Two-dimensional H₂⁺ at a bond length of 1.5, odd in x and z: a moment bootstrap for the energy, and which identities to add

An electron moves in the xz plane around two fixed nuclei on the z axis: A, of charge 1, at z = −0.75, and B, of charge 1, at z = 0.75. Its distances are a from A and b from B. E is the lowest level that is odd in x and z. In atomic units, without the constant Coulomb energy between A and B,
  H = −∇²/2 + V, with V = −1/a − 1/b.
A large variational calculation gives E ≈ −0.336467 (computed), and the continuum for this symmetry starts at 0. The task is to prove a lower bound without a basis set.

Use the elliptic coordinates λ = 2(a + b)/3 and μ = 2(a − b)/3, and let p = λ² − μ², so that λ ≥ 1, −1 ≤ μ ≤ 1 and V = −8λ/(3p). The lowest state is unique and has no nodes beyond those that its symmetry forces, so it is χ times a function of λ and μ that is even in μ, where χ = xz. As ∇²χ = 0, ∇²(χf) = χΔf, where Δf = ∇²f + 2∇χ·∇f/χ. Then
  |∇λ|² = 16(λ² − 1)/(9p), |∇μ|² = 16(1 − μ²)/(9p), ∇λ·∇μ = 0, Δλ = 80λ/(9p) − 32/(9λp), Δμ = 32/(9μp) − 80μ/(9p).

Let ψ be the lowest state, ⟨X⟩ the mean of X with weight |ψ|², and g = ∇ ln(ψ/χ). For any function f, ⟨f(H − E)⟩ = 0, which after integrating by parts reads
  ⟨f|g|²/2 + f(V − E) − Δf/4⟩ = 0.
For any vector field Y, integrating by parts gives
  ⟨Y·g + div Y/2⟩ = 0,
where div includes the weight |χ|², so that div(h∇v) = ∇h·∇v + hΔv. Here Y and ∇f must stay bounded near the charges, have no jumps, and grow at most like a power, so that no boundary term is left. The bootstrap keeps a few of these identities, forgets that they come from a wave function, and allows any probability distribution of the configuration and of g that satisfies them. The bound is the lowest energy of any allowed distribution. An identity that this distribution already satisfies can't improve it alone. One that it violates may not either, if other distributions tie with it. To prove a bound, add the identities with multipliers, so that f and Y become sums. Completing the square in g gives
  ⟨f(V − E) − Δf/4 + div Y/2 − |Y|²/(2f)⟩ ≤ 0, provided that f ≥ 0.
So if the function in these brackets is nowhere negative with E₀ in place of E, then (E − E₀)⟨f⟩ ≥ 0, and E ≥ E₀. “Proved” means that this was verified rigorously for all configurations by Bernstein subdivision. Proved bounds are rounded down, and the gaps and their percentages come from the bounds and E as printed. Limits are for ε → 0⁺, and a vanishing probability can still add to a mean that is large there. The distributions are rounded, so they meet even the kept identities only to within about 3% of their terms.

Each round scans a list of 26 simple identities for single additions, taking each f with its matching Y. It also looks for groups, by adding all the identities up to some degree and, if they gain, dropping the least useful in turn. It sets aside additions that gain too little, are numerically doubtful, or would bring more than 6 new identities or 17 in all. Of the rest it keeps the one with the largest estimate of ln(old gap/new gap)/(n + 1), even if another has a better bound. Here n is the number of identities added, and the gap is to the computed E. Any other additions shown are picked afterwards, and only if their bounds are worse and don't nearly tie. The tests on the distributions also come afterwards, and play no part in the choice.

Start with (1) and (2):
  (1) f = 1: ⟨|g|²⟩/2 − 8⟨λ/p⟩/3 − E = 0.
  (2) Y = ∇λ: ⟨∇λ·g⟩ + 40⟨λ/p⟩/9 − 16⟨1/(λp)⟩/9 = 0.
With f = 1 and Y = ∇λ, E ≥ −0.89 is proved, which leaves a gap of 0.55 to the computed E.
The allowed distribution with the lowest energy is about this one (computed), which no wave function has:
  probability 1 at λ = 1/ε + 1, μ = 0 (far away, in the midplane), with g = −∇λ
  probability 1.3ε at λ = 1 + ε, μ = 1 (at B), with g = −∇λ

Round 1. Some of the candidate identities, tested on this distribution with E = −0.89:
  (3) f = λ: ⟨λ|g|²⟩/2 + 8⟨1/(λp)⟩/9 − 20⟨λ/p⟩/9 − 8⟨λ²/p⟩/3 − E⟨λ⟩ = 0.
    Here the left side tends to +∞.
  (4) Y = λμ∇μ: ⟨λμ∇μ·g⟩ + 8⟨λ/p⟩/3 − 16⟨λμ²/p⟩/3 = 0.
    Here the left side is 0 + 1.73 − 3.47 ≈ −1.74.
  (5) Y = μ∇μ: ⟨μ∇μ·g⟩ + 8⟨1/p⟩/3 − 16⟨μ²/p⟩/3 = 0.
    Here the left side is 0 + 1.73 − 3.47 ≈ −1.74.
Adding identities to those kept so far would give (computed):
  (3): E ≥ −0.40
  (4): E ≥ −0.68
  (5): E ≥ −0.68
Keep (3). With f = 1 + 0.15λ and Y = 1.23∇λ, E ≥ −0.403 is proved, which leaves a gap of 0.067.
The allowed distribution with the lowest energy is about this one (computed), which no wave function has:
  probability 1 at λ = 4.1, μ = 1 (on the axis, 2.3 from B), with g = −0.762∇λ
  probability 0.16ε at λ = 1 + ε, μ = 1 (at B), with g = −1.07∇λ

Round 2. Some of the candidate identities, tested on this distribution with E = −0.403:
  (6) f = λμ²: ⟨λμ²|g|²⟩/2 − 8⟨λ/p⟩/3 + 8⟨μ²/(λp)⟩/9 + 28⟨λμ²/p⟩/9 − 8⟨λ²μ²/p⟩/3 − E⟨λμ²⟩ = 0.
    Here the left side is 2.12 − 0.90 + 0.08 + 1.06 − 3.05 + 1.65 ≈ 0.96.
  (7) Y = λμ²∇λ: ⟨λμ²∇λ·g⟩ + 16⟨λ²μ²/p⟩/3 − 8⟨μ²/p⟩/3 = 0.
    Here the left side is −5.55 + 6.10 − 0.38 ≈ 0.17.
  (5) as above.
    Here the left side is 0 + 0.382 − 0.764 ≈ −0.382.
Adding identities to those kept so far would give (computed):
  (6) and (7): E ≥ −0.385
  (5): E ≥ −0.382
Keep (5). With f = 1 + 0.12λ and Y = 1.101∇λ − 0.08μ∇μ, E ≥ −0.383 is proved, which leaves a gap of 0.047.
The allowed distribution with the lowest energy is about this one (computed), which no wave function has:
  probability 0.935 at λ = 4.32, μ = 1 (on the axis, 2.5 from B), with g = −0.725∇λ + 0.053∇μ
  probability 0.065 at λ = 1, μ = 0.4 (between A and B, 0.45 from B), with g = −0.983∇λ + 0.029∇μ

Round 3. Some of the candidate identities, tested on this distribution with E = −0.383:
  (8) f = λ³: ⟨λ³|g|²⟩/2 + 16⟨λ/p⟩/3 − 28⟨λ³/p⟩/3 − 8⟨λ⁴/p⟩/3 − E⟨λ³⟩ = 0.
    Here the left side is 35.2 + 1.6 − 40.6 − 49.4 + 28.9 ≈ −24.3.
  (9) Y = λ³∇λ: ⟨λ³∇λ·g⟩ + 64⟨λ⁴/p⟩/9 − 40⟨λ²/p⟩/9 = 0.
    Here the left side is −97 + 132 − 5 ≈ 30.
  (10) f = λ²: ⟨λ²|g|²⟩/2 + 8⟨1/p⟩/3 − 16⟨λ²/p⟩/3 − 8⟨λ³/p⟩/3 − E⟨λ²⟩ = 0.
    Here the left side is 8.2 + 0.3 − 5.7 − 11.6 + 6.7 ≈ −2.1.
  (11) Y = λ²∇λ: ⟨λ²∇λ·g⟩ + 56⟨λ³/p⟩/9 − 32⟨λ/p⟩/9 = 0.
    Here the left side is −22.5 + 27.0 − 1.1 ≈ 3.4.
  (12) Y = μ²∇λ: ⟨μ²∇λ·g⟩ + 40⟨λμ²/p⟩/9 − 16⟨μ²/(λp)⟩/9 = 0.
    Here the left side is −1.21 + 1.07 − 0.04 ≈ −0.18.
Adding identities to those kept so far would give (computed):
  (8) and (9): no gain (meaning under about 1% of what is left to gain)
  (8) and (10): E ≥ −0.349
  (10) and (11): E ≥ −0.381
  (12): E ≥ −0.380
Keep (8) and (10). Leaving one of them out would give, for example (computed):
  (10) alone: no gain
  (8) alone: no gain
With f = 1 + 1.007λ − 0.15λ² + 0.008λ³ and Y = 2.18∇λ − 0.19μ∇μ, E ≥ −0.3491 is proved, which leaves a gap of 0.013.
The allowed distribution with the lowest energy is about this one (computed), which no wave function has:
  probability 0.688 at λ = 3.37, μ = 0.85 (1.9 from B), with g = −0.728∇λ + 0.054∇μ
  probability 0.28 at λ = 7.7, μ = 1 (on the axis, 5.0 from B), with g = −0.621∇λ + 0.054∇μ
  probability 0.032 at λ = 1, μ = 0 (between A and B, in the midplane), with g = −1.17∇λ

Round 4. Some of the candidate identities, tested on this distribution with E = −0.3491:
  (13) Y = λ∇λ: ⟨λ∇λ·g⟩ + 16⟨λ²/p⟩/3 − 8⟨1/p⟩/3 = 0.
    Here the left side is −5.30 + 5.61 − 0.27 ≈ 0.04.
  (4) as above.
    Here the left side is 0.005 + 0.77 − 1.04 ≈ −0.27.
  (11) as above.
    Here the left side is −28.2 + 29.3 − 1.0 ≈ 0.1.
  (6) as above.
    Here the left side is 1.51 − 0.77 + 0.01 + 0.61 − 2.18 + 1.34 ≈ 0.52.
  (7) as above.
    Here the left side is −4.49 + 4.35 − 0.14 ≈ −0.28.
Adding identities to those kept so far would give (computed):
  (4), (11) and (13): E ≥ −0.3458
  (13): no gain
  (11): no gain
  (4): E ≥ −0.3471
  (6) and (7): E ≥ −0.3468
Keep (4), (11) and (13). Leaving one of them out would give, for example (computed):
  (4) and (13) alone: E ≥ −0.3466
  (11) and (13) alone: E ≥ −0.3483
With f = 1 + 2.63λ − 0.279λ² + 0.01λ³ and Y = (3.518 + 0.75λ − 0.06λ²)∇λ + (−0.12μ − 0.1λμ)∇μ, E ≥ −0.3461 is proved, which leaves a gap of 0.0096.
One more round was tried, but did not end in a better proved bound.

With 9 identities, the gap is 1.7% of the first one, and 2.9% of the binding energy.